Lattice gas on the honeycomb bilayer, with V₁, V₁′, V₂, V₃ and V₄′

The infinite honeycomb bilayer consists of the integer points (x, y, z) with z = 0 or 1 and x − y not divisible by 3, with metric R² = x² + xy + y² + z². Each site has an occupation n = 0 or 1, and H = Σ V nᵢnⱼ, counting each pair once, with couplings labelled by symmetry class.

class | R² | example | pairs per site
1 | 1 | (1,0,0) to (0,1,0), Δz = 0 | 3/2
1′ | 1 | (1,0,0) to (1,0,1), Δz = ±1 | 1/2
2 | 2 | (0,1,0) to (1,0,1) | 3/2
3 | 3 | (2,0,0) to (0,1,0) | 3
4′ | 4 | (−1,0,0) to (1,0,0), Δz = 0 | 3/2

Bound the least energy per site E₀ at each density θ from 0 to 1/2, for (V₁, V₁′, V₂, V₃, V₄′) = (4, 3, −3, 3, 1), (6, 2, 3, 2, 2) and (8, 7, −1, 1, −1).

With spatial averages θ = ⟨n⟩ and P = ⟨nᵢnⱼ⟩, the energy per site is E = (3/2)V₁P₁ + (1/2)V₁′P₁′ + (3/2)V₂P₂ + 3V₃P₃ + (3/2)V₄′P₄′. An inequality that holds in every state of a small cluster can be averaged over all the cluster's symmetry images. That makes it a linear constraint on these moments in any configuration, periodic or not. Below, a, b, c, … are the values on a cluster's sites, in order, and brackets give the classes of their pairs. Coexisting domains of two structures attain the chord between their points (θ, E). Kanamori's method proves a chord to be E₀ by writing E minus the chord as a sum of nonnegative terms.

For (4, 3, −3, 3, 1), E = 6P₁ + (3/2)P₁′ − (9/2)P₂ + 9P₃ + (3/2)P₄′. A search of periodic cells suggests these structures, with moments (θ, P₁, P₁′, P₂, P₃, P₄′):
I: the empty lattice; (0, 0, 0, 0, 0, 0); E = 0
II: particles only at (0,1,0), (2,1,1), with periods (3,0,0), (0,3,0) (12-site cell); (1/6, 0, 0, 1/18, 0, 0); E = −1/4
III: particles only where 4x − y − z ≡ 0, 8, 10 mod 12 (16-site cell); (1/4, 0, 0, 1/12, 0, 1/6); E = −1/8
IV: particles only at (0,−1,0), (2,0,0), (0,1,0), (1,3,0), (−1,0,1), (1,0,1), (0,2,1), (0,4,1), with periods (3,−3,0), (3,3,0) (24-site cell); (1/3, 0, 0, 2/9, 1/9, 1/9); E = 1/6
V: particles only where 4x − y + 4z ≡ 0, 1, 2, 4, 9, 11 mod 12 (16-site cell); (1/2, 1/6, 0, 1/3, 1/6, 1/3); E = 3/2

On the tetrahedron a (1,−1,0), b (2,0,0), c (0,1,0), d (1,0,1) [ad, bd, cd in class 2; ab, ac, bc in 3], the integer N = a+b+c−d has ⟨N⟩ = 2θ and ⟨N²⟩ = 4θ − 6P₂ + 6P₃, so N(N−1) ≥ 0 gives L₁ = θ − 3P₂ + 3P₃ ≥ 0.
Chord I–II is exact, as E + (3/2)θ = (3/2)L₁ + 6P₁ + (3/2)P₁′ + (9/2)P₃ + (3/2)P₄′ ≥ 0.
On the regular hexagon a (1,0,0), b (2,0,0), c (0,1,0), d (2,1,0), e (0,2,0), f (1,2,0) [ab, ac, bd, ce, df, ef in 1; ad, ae, bc, bf, cf, de in 3; af, be, cd in 4′], N = a+b+c+d+e+f has ⟨N⟩ = 6θ and ⟨N²⟩ = 6θ + 12P₁ + 12P₃ + 6P₄′, so (N−1)(N−2) ≥ 0 gives L₂ = 1 − 6θ + 6P₁ + 6P₃ + 3P₄′ ≥ 0.
Chord II–III is exact, as E − ((3/2)θ − 1/2) = (3/2)L₁ + (1/2)L₂ + 3P₁ + (3/2)P₁′ + (3/2)P₃ ≥ 0.
On the centred triangle a (1,−1,0), b (1,0,0), c (2,0,0), d (0,1,0) [ab, bc, bd in 1; ac, ad, cd in 3], N = a+b+c+d has ⟨N⟩ = 4θ and ⟨N²⟩ = 4θ + 6P₁ + 6P₃, so (N−1)(N−2) ≥ 0 gives L₃ = 1 − 4θ + 3P₁ + 3P₃ ≥ 0.
Chord III–IV is exact, as E − ((7/2)θ − 1) = (3/2)L₁ + (1/2)L₂ + (1/2)L₃ + (3/2)P₁ + (3/2)P₁′ ≥ 0.
On (2,0,0), (0,1,0), (1,0,1) [ac, bc in 2; ab in 3], (a+b−c)(a+b−c−1) ≥ 0 gives L₄ = θ − 2P₂ + P₃ ≥ 0.
On the sites of L₂, N = a+b+c+d+e+f has ⟨N⟩ = 6θ and ⟨N²⟩ = 6θ + 12P₁ + 12P₃ + 6P₄′, so (N−2)(N−3) ≥ 0 gives L₅ = 1 − 4θ + 2P₁ + 2P₃ + P₄′ ≥ 0.
Chord IV–V is exact, as E − (8θ − 5/2) = (1/2)L₁ + L₃ + (3/2)L₄ + (3/2)L₅ + (3/2)P₁′ ≥ 0.

So at chemical potential μ the ground state has θ = 1/6 for −3/2 < μ < 3/2, θ = 1/4 for 3/2 < μ < 7/2 and θ = 1/3 for 7/2 < μ < 8. A linear program at fixed θ also bounds E₀, starting from the range that the one-site moment leaves each term alone (Fréchet's inequalities). The table gives its bound at the θ of II, III, IV and V as larger clusters are admitted, and the worst gap there, relative to the 15/8 by which V beats a random arrangement with the same θ, which has E = 27/8.

θ | 1/6 | 1/4 | 1/3 | 1/2 | gap
each term alone (Fréchet) | −3/4 | −9/8 | −3/2 | −9/4 | 200%
plus L on ≤ 3 sites | −3/8 | −9/16 | −3/4 | −9/8 | 140%
plus L on ≤ 4 sites | −1/4 | −3/8 | 0 | 1 | 27%
plus L on ≤ 6 sites | −1/4 | −1/8 | 1/6 | 3/2 | 0

For (6, 2, 3, 2, 2), E = 9P₁ + P₁′ + (9/2)P₂ + 6P₃ + 3P₄′. The candidates are:
I: θ = 0, E = 0
VI: particles only at (1,0,0), (0,2,1), with periods (3,0,0), (0,3,0) (12-site cell); (1/6, 0, 0, 0, 0, 0); E = 0
VII: particles only where x − y + 3z ≡ 2 mod 6 (8-site cell); (1/4, 0, 0, 0, 1/12, 0); E = 1/2
VIII: particles only at (1,0,0), (0,2,0), (1,0,1), (2,1,1), with periods (3,0,0), (0,3,0) (12-site cell); (1/3, 0, 1/6, 0, 1/6, 0); E = 7/6
IX: particles only where x − y ≡ 2 mod 3 (4-site cell); (1/2, 0, 1/2, 0, 1/2, 0); E = 7/2

Chord I–VI is exact, as E = 9P₁ + P₁′ + (9/2)P₂ + 6P₃ + 3P₄′ ≥ 0.
Chord VI–VII is exact, as E − (6θ − 1) = L₂ + 3P₁ + P₁′ + (9/2)P₂ ≥ 0.
On the square a (1,0,0), b (0,1,0), c (1,0,1), d (0,1,1) [ab, cd in 1; ac, bd in 1′; ad, bc in 2], N = a+b+c+d has ⟨N⟩ = 4θ and ⟨N²⟩ = 4θ + 4P₁ + 4P₁′ + 4P₂, so (N−1)(N−2) ≥ 0 gives L₆ = 1 − 4θ + 2P₁ + 2P₁′ + 2P₂ ≥ 0.
Chord VII–VIII is exact, as E − (8θ − 3/2) = L₂ + (1/2)L₆ + 2P₁ + (7/2)P₂ ≥ 0.
Chord VIII–IX is exact, as E − (14θ − 7/2) = 3L₅ + (1/2)L₆ + 2P₁ + (7/2)P₂ ≥ 0.
So θ = 1/6 for 0 < μ < 6, θ = 1/4 for 6 < μ < 8 and θ = 1/3 for 8 < μ < 14. At θ = 1/2 the linear program's bound, with Fréchet's inequalities always kept, drops from 7/2 to 5/2 without L₅ and 3 without L₆. No other single L matters there.

For (8, 7, −1, 1, −1), E = 12P₁ + (7/2)P₁′ − (3/2)P₂ + 3P₃ − (3/2)P₄′. The candidates are:
I: θ = 0, E = 0
X: particles only at (0,1,0), (2,1,0), (1,0,1), (1,2,1), with periods (2,2,0), (−2,4,0) (16-site cell); (1/4, 0, 0, 1/12, 0, 1/4); E = −1/2
XI: particles only where 2x − 5y − 6z ≡ 1, 2, 5, 13, 16, 17 mod 24 (32-site cell); (3/8, 0, 0, 1/4, 1/6, 1/6); E = −1/8
XII: particles only where x − y + z ≡ 0, 1 mod 3 (4-site cell); (1/2, 0, 0, 1/2, 1/2, 0); E = 3/4

On (−1,0,0), (1,0,0) [in class 4′], L₇ = ⟨b(1−a)⟩ = θ − P₄′ ≥ 0.
Chord I–X is exact, as E + 2θ = (1/2)L₁ + (3/2)L₇ + 12P₁ + (7/2)P₁′ + (3/2)P₃ ≥ 0.
On a (1,−1,0), b (1,0,0), c (2,0,0), d (0,1,0), e (0,2,0), f (1,−1,1), g (1,0,1), k (2,0,1), l (0,1,1), add these lines, whose means follow the arrows:
  4(c + f) − 2(a + b + d + g + k + l) → −4θ
  7(bc + bd) + 6(de + fg) + ab + gk + gl → 29P₁
  af + bg + ck + dl → 4P₁′
  ag + bk + bl + dg − 5(bf + cg) → −6P₂
  ac + ad + cd + fk + fl + kl → 6P₃
  −6ce → −6P₄′
  6eg + ak + al + cl + dk − 5(cf + df) → 0, in a further class 4, with R² = 4
Over 2⁹ states the least sum is −3, so L₈ = 3 − 4θ + 29P₁ + 4P₁′ − 6P₂ + 6P₃ − 6P₄′ ≥ 0.
Chord X–XI is exact, as E − (3θ − 5/4) = (1/2)L₃ + (1/4)L₈ + (13/4)P₁ + (5/2)P₁′ ≥ 0.
On a (1,−1,0), b (1,0,0), c (2,0,0), d (0,1,0), e (1,0,1) [ab, bc, bd in 1; be in 1′; ae, ce, de in 2; ac, ad, cd in 3], N = a+b+c+d−e has ⟨N⟩ = 3θ and ⟨N²⟩ = 5θ + 6P₁ − 2P₁′ − 6P₂ + 6P₃, so (N−1)(N−2) ≥ 0 gives L₉ = 1 − 2θ + 3P₁ − P₁′ − 3P₂ + 3P₃ ≥ 0.
On a (1,0,0), b (2,0,0), c (0,1,0), d (0,2,0), e (1,0,1), f (−1,1,1), g (0,1,1), add:
  2(d + f) − (a + c + e + g) → 0
  3(ab + ac + cd) + 2fg + eg → 12P₁
  ae + cg → 2P₁′
  ag + ce − 2(cf + dg) → −2P₂
  −3bd → −3P₄′
  3bg + de − 2(af + df) → 0, in class 4
Over 2⁷ states the least sum is −1, so L₁₀ = 1 + 12P₁ + 2P₁′ − 2P₂ − 3P₄′ ≥ 0.
Chord XI–XII is exact, as E − (7θ − 11/4) = (5/4)L₆ + L₉ + (1/2)L₁₀ + (1/2)P₁ + P₁′ ≥ 0.
So θ = 1/4 for −2 < μ < 3 and θ = 3/8 for 3 < μ < 7. At θ = 1/2 the linear program's bound drops from 3/4 to 1/2 without L₆, 11/18 without L₉ and 1/2 without L₁₀. No other single L matters there.

The searches whose results were kept took 0.3 s, with candidate clusters and inequalities already listed.